Ground-state conditions on ⟨X⟩ for the transverse-field Ising antiferromagnet on the checkerboard lattice, J = (1, 0.3), h = 3.5

Spins 1/2 with Pauli matrices X, Y, Z sit on the infinite checkerboard lattice (a square lattice with both diagonals in every other square). Its 2D cell has two sites (A1, A2), and A2(1,0) is A2 shifted by (1,0) cells. Each cell's six bonds form two symmetry classes:
class 1, J₁ = 1: A1–A2, A1–A2(1,0), A1–A2(0,1), A1–A2(1,1) (making a connected net)
class 2, J₂ = 0.3: A1–A1(0,1), A2–A2(1,0) (making chains)
H = Σ J ZᵢZⱼ − h Σ Xᵢ counts each bond once, with h = 3.5. Bound x, the mean of ⟨X⟩ over the sites, from both sides, for every periodic state that has the least energy per site, e.

Bounds and ranges are rounded outwards (lower ends down, upper ends up). Widths and percentages come from the printed numbers.

Let z₁, z₂ be the means of ⟨ZZ⟩ over each class and x that of ⟨X⟩ over the sites. Then e = 2z₁ + 0.3 z₂ − 3.5 x. A ground state is stationary, ⟨[H, O]⟩ = 0 for any local O. It is also stable, ⟨P†[H, P]⟩ ≥ 0, as no local operator P can lower its energy (Bratteli–Kishimoto–Robinson). Both conditions are linear in the state, so they survive averaging over symmetries.

Call A1 site 0 and its neighbours A2, A2(1,0), A2(0,1), A2(1,1), A1(0,1), A1(0,−1) sites 1 to 6. Then
  [H, Z₀]/2i = 3.5 Y₀
  [H, Y₀]/2i = −3.5 Z₀ − X₀Z₁ − X₀Z₂ − X₀Z₃ − X₀Z₄ − 0.3 X₀Z₅ − 0.3 X₀Z₆
For P = aZ₀ + ibY₀, stability reads a²(3.5 x) + 2ab(3.5) + b²(3.5 x − 4z₁ − 0.6 z₂) ≥ 0 for all real a and b. So x > 0 and, since |⟨ZZ⟩| ≤ 1, the determinant gives 3.5 x² + 4.6 x ≥ 3.5. That alone proves x ≥ 0.539.
Stationarity of Y₀Z₁, with equivalent strings merged, is
  −x + 3.5 ⟨Y₀Y₁⟩ − 3.5 z₁ − ⟨X₀Z₁Z₂⟩ − ⟨X₀Z₁Z₃⟩ − ⟨X₀Z₁Z₄⟩ − 0.3 ⟨X₀Z₁Z₅⟩ − 0.3 ⟨X₀Z₁Z₆⟩ = 0.

Any state bounds e from above. These repeat a unit along the given cell vectors, perhaps with commuting or disjoint gates on top, so that interval arithmetic can evaluate them on the infinite lattice.
optimized unit | repeated by | e ≤
two unentangled spins | (1,0) (0,1) | −3.5 + 10⁻⁶
two spins with 6 commuting gates exp(−iθSᶻSᶻ), one a bond, in local axes | (1,0) (0,1) | −3.6315
one 16-site cluster | (2,−2) (1,3) | −3.6054
one 16-site cluster joined by three 4-site gates | (2,−2) (1,3) | −3.6376

The matrix ⟨P†Q⟩ over any list of operators is positive semidefinite in every state. A ground state averaged over symmetries keeps its energy, so entries can be equated under translations and 8 point operations, and many vanish or coincide by spin symmetries and time reversal. Optimizing over the remaining entries, or moments, is a semidefinite program, whose dual certificate is verified in interval arithmetic. The list is centred on A1, with 1 included, and reach is the sum of an operator's sites' distances from the centre, in bonds. This positivity uses X, Y, Z to reach 2 (69); H's own bond strings to reach 2 (12); other Pauli strings on bonds to reach 2 (96); products of spins two steps apart to reach 2 (225). Stability uses X, Y, Z to reach 1 (21); bond strings to reach 1 (54). The equations come from those short products O of two listed operators whose commutator needs no new moment. Each row minimizes and maximizes x, and also e where no trial energy is assumed.
row | constraints | moments | equations | x | width, of the possible 2 | e | seconds for x
1 | positivity, and e at most the unentangled state's | 1440 | 0 | 0.792 to 1.000 | 10% | ≥ −3.6422 | 5
2 | positivity, and e at most the best trial state's | 1440 | 0 | 0.938 to 0.972 | 1.7% | ≥ −3.6422 | 8
3 | positivity and stationarity, with no trial state | 1440 | 37 | −0.937 to 0.961 | 95% | −3.6421 to 3.7190 | 5
4 | row 3, and stability for P on one site | 1440 | 37 | 0.876 to 0.961 | 4.3% | −3.6421 to −3.5074 | 7
5 | row 3, and stability for sums of one-site operators | 1440 | 37 | 0.936 to 0.961 | 1.3% | −3.6421 to −3.6135 | 9
6 | row 5, with bond strings in those sums | 1440 | 37 | 0.956 to 0.961 | 0.25% | −3.6421 to −3.6390 | 9
7 | row 6 without stationarity | 1440 | 0 | 0.952 to 0.962 | 0.50% | −3.6422 to −3.6388 | 8
8 | row 6, and e at most the best trial state's | 1440 | 37 | 0.956 to 0.961 | 0.25% | ≥ −3.6421 | 6
9 | row 8 with longer lists | 3536 | 128 | 0.958 to 0.960 | 0.10% | ≥ −3.6414 | 54

A row inherits any bound of a row whose constraints it includes, where that is tighter than its own solve gave. Row 9 takes X, Y, Z to reach 3 (141); H's own bond strings to reach 4 (52); other Pauli strings on bonds to reach 3 (240) for positivity and X, Y, Z to reach 2 (69) for stability. The trial energy alone (row 2) leaves a window of 0.034, stability and stationarity alone (row 6) leave 0.005, and together (row 8) they leave 0.005. With no wavefunction at all, the conditions prove e ≤ −3.6390, which beats every trial state here.

The rows' certificates aren't printed. Row 9 gives the best lower bound on e, and row 6 the best upper one. So −3.6414 ≤ e ≤ −3.6390, which is 0.1390 to 0.1414 below the unentangled state's −3.5. Diagonalizing 16 sites with periods (2,2) (2,−2) gives an uncertified −3.6444, which the lower bound rules out for the infinite lattice.
The result is 0.958 ≤ x ≤ 0.960, from row 9. The unentangled state has 1.000, which is ruled out, and the best trial state has 0.962, which is ruled out. Row 8 also bounds other symmetry-averaged means:
mean | proved range
z₁ | −0.152 to −0.142
z₂ | 0.017 to 0.033
ZZ on A1–A1(1,0) (2 steps apart) | 0.052 to 0.067
ZZ on A1–A1(1,1) (2 steps apart) | 0.020 to 0.047
ZZ on A1–A1(2,0) (3 steps apart) | −0.018 to 0.036
ZZ on A1–A2(−1,−1) (3 steps apart) | −0.052 to 0.034

At other fields, row 6 needs no trial state to give:
h | x | e | width of e's range, relative to its lower end
0.5 | 0.147 to 0.675 | −1.7369 to −0.8052 | 54%
1.5 | 0.463 to 0.824 | −2.0428 to −1.7598 | 14%
2.5 | 0.821 to 0.921 | −2.7144 to −2.6852 | 1.1%
4.5 | 0.975 to 0.977 | −4.6102 to −4.6093 | 0.020%
5.5 | 0.983 to 0.985 | −5.5904 to −5.5900 | 0.0072%
7.5 | 0.991 to 0.992 | −7.5669 to −7.5666 | 0.0040%